A particle in a convex quadrilateral

The vertices are A(0, 0), B(7, 0), C(3, 3) and D(1, 2). Bound the lowest eigenvalue λ of the continuum −∇² with hard walls.

Bounds are rounded outwards (lower ones down, upper ones up), and mean energies are rounded up. Gaps and errors come from the printed bounds.

Each side has a linear function d that vanishes on it, and a point's distance from it is d/|∇d|.

side | function | length | value at (5/2, 3/2) | length/distance
AB | d₁ = y | 7 | 3/2 | 14/3
BC | d₂ = 21 − 3x − 4y | 5 | 15/2 | 10/3
CD | d₃ = x + 3 − 2y | √5 | 5/2 | 2
DA | d₄ = 2x − y | √5 | 7/2 | 10/7

The area is S = 12, the perimeter P = 16.472, and the last column adds up to Q = 11.4286. As 10d₁ + d₂ + 3d₃ = 30, the inradius is R ≤ 30/(10 + 5 + 3√5) ≤ 1.382. With j = 2.4048255… the first zero of J₀, the classical inequalities for convex regions give:

name | inequality | bound
Hersch | λ ≥ (π/2R)² | 1.291
Makai | λ ≥ (πP/4S)² | 1.162
Faber–Krahn | λ ≥ πj²/S | 1.514
Pólya–Szegő | λ ≤ j²Q/2S | 2.754
Pólya | λ ≤ (πP/2S)² | 4.650

Next, |∇ψ|² = (1/10)(∂xψ − 3∂yψ)² + (1/10)(3∂xψ + ∂yψ)². The longest chords in these directions are 1×(1, −3) (between C and (4, 0)) and (21/13)×(3, 1) (between A and (63/13, 21/13)). On a chord t×v, the squared derivative along v costs at least π²/t², so λ ≥ π²(1/10 + 169/4410) ≥ 1.365.

Barta's bound is the infimum of −∇²φ/φ for a positive φ. With φ = d₁ d₂^0.9 d₃^0.3 d₄^0.7 that ratio is

2.25/d₂² + 1.05/d₃² + 1.05/d₄² + 7.2/(d₁d₂) + 1.2/(d₁d₃) + 1.4/(d₁d₄) − 2.7/(d₂d₃) + 2.52/(d₂d₄) − 1.68/(d₃d₄).

Exact Bernstein coefficients on 14 triangles show it to be at least 1.26. At (2.6, 1.6), where d = (1.6, 6.8, 2.4, 3.6), it is 1.272. This bound is below Faber–Krahn's.

Crouzeix–Raviart elements prove λ₂ ≥ 3.83, so Temple's bound is mean − variance/(3.83 − mean). The trial states are d₁d₂d₃d₄ times a polynomial. The mean energy and variance below belong to the polynomial that is best for Temple, and Rayleigh's upper bound has its own.

degree | terms | mean | variance | Temple | Rayleigh | gap/Rayleigh | time
0 | 1 | 3.176 | 11.5 | no bound | 3.176 | – | 5 ms
1 | 3 | 2.336 | 1.98 | 1.010 | 2.277 | 56% | 7 ms
2 | 6 | 2.214 | 0.787 | 1.726 | 2.133 | 19% | 9 ms
4 | 15 | 2.390 | 0.59041 | 1.979 | 2.100 | 5.8% | 10 ms
6 | 28 | 2.461 | 0.559 | 2.052 | 2.095 | 2.1% | 20 ms
8 | 45 | 2.456 | 0.541 | 2.062 | 2.0930 | 1.5% | 40 ms

Lehmann–Goerisch with 476 quintic finite-element functions gives 2.091810 ≤ λ ≤ 2.091812. Measured from the latter, Temple's error at degree 8 is about 25 times Rayleigh's. At D, with 143.1°, ψ grows as r^1.26, but these polynomials as r².